Random springs in a harmonic chain of linked triangles: the zero-point energy

Atoms of mass 1 (A) and 3 (B) on the infinite chain of linked triangles (each triangle has a base AA and a tip B, and a link joins each base to the next) have one displacement x each. An A site (2/3 of all) has 1 tip bond, 1 base bond and 1 link bond, and a B site has 2 tip bonds. A bond costs ½K(x_i − x_j)², with K = 4 (tip), 8 (base) and 1 (link), and each site has a tether 2x². Independently, with probability 2/3, each link bond has its stiffness multiplied by 1/9.
Bound the quantum ground-state energy per atom, e, with ħ = 1.

Bounds and ranges, including those in percent, are rounded outwards (lower ends down, upper ends up). Gaps and other percentages come from the printed bounds.

Let ξ = 1 or 1/9 be the factor on a link bond's stiffness, so that ξ_k = ⟨ξᵏ⟩ = 11/27, 83/243, 731/2187, 6563/19683. With D the force-constant matrix in mass-weighted coordinates, e = ½ tr √D per atom. This is 1.632718 to 1.632719 if every ξ = 1, and 1.590171 to 1.590172 if every ξ = 1/9. It is jointly concave in the ξ's and, as a trace norm, jointly convex in their square roots. By Jensen's inequality, the uniform crystal with ξ = 11/27 gives e ≤ 1.60479, and that with ξ = 25/81 = ⟨√ξ⟩² gives e ≥ 1.59996. Raising one ξ lowers D^(−1/2), and with it the slope of e in any other, so e is also concave in the probability. Two pure domains thus give e ≥ 1/3 × 1.632718 + 2/3 × 1.590171 ≥ 1.60435.

At most μ₀ = 1 mode per atom can have ω > 0. The moments μ_k = tr Dᵏ per atom are sums over closed walks on the springs. Staying on one has the weight K(1/m_i + 1/m_j), and stepping to another at the same atom ±K/m (a tether is a spring with one end fixed). Using one link bond j times brings a factor ξ_j:
μ₁ = 12 + (2/3)ξ₁ = 994/81
μ₂ = 2032/9 + (64/3)ξ₁ + (4/3)ξ₂ = 171260/729
μ₃ = 4928 + (1952/3)ξ₁ + 64ξ₂ + (8/3)ξ₃ = 34221112/6561
μ₄ = 3070208/27 + (174592/9)ξ₁ + (21760/9)ξ₂ + (256/3)ξ₁² + (512/3)ξ₃ + (16/3)ξ₄ ≈ 122513.6

Now 2e sums ω over the modes, and μ_k sums ω²ᵏ. By Hölder's inequality, e ≤ ½√(μ₀μ₁) ≤ 1.7516 and e ≥ ½√(μ₁³/μ₂) ≥ 1.4023. Polynomials that are nonnegative for ω ≥ 0 and have no odd power beyond ω, summed over the modes, do better:
(ω − 2)²(ω − 5)²(ω² + 14ω + 59) = ω⁶ − 68ω⁴ + 2211ω² − 6860ω + 5900 ≥ 0, so 13720e ≤ 5900μ₀ + 2211μ₁ − 68μ₂ + μ₃, or e ≤ 1.6235.
ω(ω − 3)²(ω − 5)²(79ω³ + 1264ω² + 7201ω + 15360) = 79ω⁸ − 5597ω⁶ + 145549ω⁴ − 2066175ω² + 3456000ω ≥ 0, so 6912000e ≥ 2066175μ₁ − 145549μ₂ + 5597μ₃ − 79μ₄, or e ≥ 1.5446.

Such polynomials with n double roots need the moments up to μ_2n, and the best roots are Gauss nodes. The moments are exact, from an expansion in the fluctuations of ξ with the listed number of terms.
n | μ_2n/μ_(2n−1) | terms | e ≥ | e ≤ | gap/upper bound | seconds from n − 1 to n
2 | 23.5 | 24 | 1.548 | 1.622 | 4.6% | 0.002
3 | 24.3 | 51 | 1.5964 | 1.6047 | 0.52% | 0.002
4 | 24.5 | 95 | 1.604148 | 1.604417 | 0.017% | 0.002
5 | 24.5 | 164 | 1.604355 | 1.604402 | 0.0029% | 0.002
6 | 24.6 | 264 | 1.604370 | 1.604398 | 0.0017% | 0.003
7 | 24.6 | 432 | 1.604395 | 1.604397 | 0.00012% | 0.003
In all, 1.604395 ≤ e ≤ 1.604397.

The random mixture lies 0.002% to 0.003% above two pure domains. At other probabilities, with n = 15:
probability | μ₁ | μ₂ | e ≥ | e ≤ | excess over domains
0.1 | 1702/135 | 246.42 | 1.628480 | 1.628481 | 0.0009% to 0.0011%
0.25 | 338/27 | 59140/243 | 1.622117 | 1.622118 | 0.002% to 0.003%
0.5 | 334/27 | 57908/243 | 1.611492 | 1.611493 | 0.002% to 0.004%
0.75 | 110/9 | 18892/81 | 1.600843 | 1.600844 | 0.002% to 0.003%
0.9 | 182/15 | 31076/135 | 1.594443 | 1.594444 | 0.001% to 0.002%